The Neumann gap of a dodecomino

A B · · ·
· C · D ·
E F G H I
J · · · ·
K L · · ·

With ∂ψ/∂n = 0 on the boundary of these 12 unit squares, the continuum −∇² has λ₁ = 0. Bound λ₂. Does the Payne–Weinberger bound for convex regions survive?

Bounds are rounded outwards (lower ones down, upper ones up). Widths and ratios come from the printed bounds.

Let m be the mean of ψ on a square. Over adjacent pairs, Σ(m − m′)² ≤ ∫|∇ψ|², and the variance within the squares is at most ∫|∇ψ|²/π². Adding the variances between and within them gives 1/λ₂ ≤ 1/a + 1/π², where a is the gap of the squares' graph Laplacian.

The graph is a tree. Join every pair of squares by its path. By Cauchy–Schwarz, 12/a is at most the largest total length of the paths through one link.

link | smaller side | sizes | each side's summed distances to it | total length
EF | EJKL | 4, 8 | 6, 15 | 4×8 + 8×6 + 4×15 = 140
FG | DGHI | 4, 8 | 5, 16 | 4×8 + 8×5 + 4×16 = 136
EJ | JKL | 3, 9 | 3, 23 | 3×9 + 9×3 + 3×23 = 123
GH | DHI | 3, 9 | 2, 24 | 3×9 + 9×2 + 3×24 = 117
CF | ABC | 3, 9 | 3, 19 | 3×9 + 9×3 + 3×19 = 111
JK | KL | 2, 10 | 1, 32 | 2×10 + 10×1 + 2×32 = 94
BC | AB | 2, 10 | 1, 28 | 2×10 + 10×1 + 2×28 = 86
KL | L | 1, 11 | 0, 42 | 11 + 42 = 53
AB | A | 1, 11 | 0, 38 | 11 + 38 = 49
DH | D | 1, 11 | 0, 34 | 11 + 34 = 45
HI | I | 1, 11 | 0, 34 | 11 + 34 = 45

So a ≥ 3/35 and λ₂ ≥ 0.0849. The Laplacian has the diagonal (1, 2, 2, 1, 2, 3, 2, 3, 1, 2, 2, 1). With 0.128 taken off it, the pivots are 0.872, 0.725, 0.493, 0.872, 1.87, 0.310, −1.36, 2.46, 0.466, 1.38, 1.15, 0.00066. Only G's is negative, so a > 0.128 and λ₂ ≥ 0.126. From above, try a bilinear ψ with these corner values:

  0   0   0   ·   ·   ·
  0   0   1 −20 −19   ·
  8   3  −3 −16 −20 −22
 12   8  −5 −14 −20 −22
 18  20  23   ·   ·   ·
 21  22  23   ·   ·   ·

Summed from A to L, ∫|∇ψ|² = (0 + 4 + 88 + 52 + 244 + 604 + 742 + 160 + 24 + 528 + 52 + 34)/6 = 422, ∫ψ² = (0 + 4 + 34 + 12676 + 2284 + 310 + 3616 + 11104 + 15888 + 7824 + 14788 + 17440)/36 = 2388 and ∫ψ = −1. Without its mean, ψ gives λ₂ ≤ 0.177. On triangles of diameter h, Crouzeix–Raviart elements with Liu's correction, and conforming linear ones, give these lower and upper bounds:

h | edges | lower | upper | width/upper | time
1 | 85 | 0.140 | 0.181 | 23% | 10 ms
1/2 | 314 | 0.150 | 0.168 | 11% | 10 ms
1/4 | 1204 | 0.1554 | 0.1619 | 4.0% | 30 ms
1/8 | 4712 | 0.1573 | 0.1599 | 1.6% | 0.2 s (also bounding λ₃ to λ₆)

The farthest corners are 5 apart across and 3 in height. For a convex region, Payne and Weinberger would give λ₂ ≥ π²/34 = 0.290. Here that is false: it is 1.81 times the upper bound 0.1599, and the bilinear trial state already refutes it.